Two electrons in an oblate quantum dot

Two electrons in a trap with frequencies 1, 1 and 1.2 have the relative Hamiltonian H = p² + ¼[x² + y² + 1.44z²] + λ/r on ℝ³, in oscillator units, with λ = 9. E₁ ≤ E₂ ≤ … are its singlet levels that are even in z, with angular momentum 0 about that axis.

Bounds, including ρ, are rounded outwards (lower ones down, upper ones up). Gaps come from the printed numbers.

At λ = 0, the levels 1.2(i + ½) + (j + 1), with i even and j = 0, 2, …, begin with 1.6 at (0, 0), 3.6 at (0, 2), 4 at (2, 0), 5.6 at (0, 4), 6 at (2, 2), 6.4 at (4, 0), 7.6 at (0, 6), 8 at (2, 4), 8.4 at (4, 2), 8.8 at (6, 0) and 9.6 at (0, 8). The tangent 9/r ≥ 13.5/2.72 − 4.5r²/2.72³ takes 0.89447 off each squared trap frequency, leaving modes 0.7386 and 0.3249. So E₁ ≥ 5.657 from 4.9632 + 0.5 × 0.7386 + 1 × 0.3249 and E₂ ≥ 6.307 from 4.9632 + 0.5 × 0.7386 + 3 × 0.3249.

Trial functions are rᵏ Y(l, m = 0) exp(−0.275r²), with θ the angle from the z axis and |l| ≤ k ≤ D. H sends rᵏ to [l(l + 1) − k(k + 1)]rᵏ⁻² + λrᵏ⁻¹ + (1.1k + 1.65)rᵏ + (−0.0525 + 0.11 cos²θ)rᵏ⁺², and between l = 0, 2 and 4, cos²θ has diagonal 1/3, 11/21, 39/77 and couplings √(4/45) and √(16/245).

Levels rise with λ, and if Eₙ₊₁ ≥ ρ, a state with mean η < ρ and variance σ² proves Eₙ ≥ η − σ²/(ρ − η). So start from E₁₁ ≥ 9.6, and raise λ while the Ritz value of E₁₀ (D = 28) stays under that.
λ | Ritz values just below η | η − σ²/(ρ − η) | from here on
1.75 | 7.19, 8.32, 8.63, 9.02 | 9.4962 − (1.3×10⁻²⁵)/(9.6 − 9.4962) | E₁₀ ≥ 9.496
2.75 | 7.13, 7.64, 8.67, 8.99 | 9.3713 − (7.7×10⁻²⁵)/(9.496 − 9.3713) | E₉ ≥ 9.371
3.5 | 7.05, 7.43, 7.97, 8.92 | 9.2577 − (2.1×10⁻²⁴)/(9.371 − 9.2577) | E₈ ≥ 9.257
4.25 | 6.20, 7.32, 7.73, 8.30 | 9.1585 − (6.3×10⁻²⁴)/(9.257 − 9.1585) | E₇ ≥ 9.158
6.25 | 6.38, 7.09, 7.98, 8.49 | 9.1181 − (8.2×10⁻²⁶)/(9.158 − 9.1181) | E₆ ≥ 9.118
7.75 | 5.78, 6.95, 7.70, 8.46 | 9.0344 − (1.7×10⁻²⁵)/(9.118 − 9.0344) | E₅ ≥ 9.034
9 | 6.28, 7.40, 8.18 | 8.8533 − (8.7×10⁻²⁶)/(9.034 − 8.8533) | E₄ ≥ 8.853

At λ = 9, take ρ = 8.853. On the lowest three Ritz vectors, each negative eigenvalue μ of H − ρ against (H − ρ)² gives one of Lehmann's lower bounds ρ + 1/μ, from E₃ down. E₁'s gap is relative to its Coulomb shift 4.68.
D | functions | E₃ | E₂ | E₁ | σ² for E₁ | gap | time
4 | 9 | [7.44, 8.25] | [6.63, 7.42] | [6.256, 6.279] | 0.013 | 0.49% | 20 ms
6 | 16 | [8.158, 8.184] | [7.4004, 7.4020] | [6.277685, 6.277725] | 9.7×10⁻⁵ | 0.00085% | 10 ms
8 | 25 | [8.18223, 8.18245] | [7.401650, 7.401666] | [6.27771496, 6.27771517] | 5.0×10⁻⁷ | 4.5×10⁻⁶% | 20 ms
12 | 49 | [8.182435348, 8.182435355] | [7.401662729, 7.401662730] | [6.277715117, 6.277715118] | 1.1×10⁻¹¹ | 2.1×10⁻⁸% | 30 ms
For E₁ alone, ρ = 6.307 would have served too. E₁'s trial state has weights 0.9364, 0.0627, 0.0009 in l = 0, 2, 4, and under 0.0001 in each other l.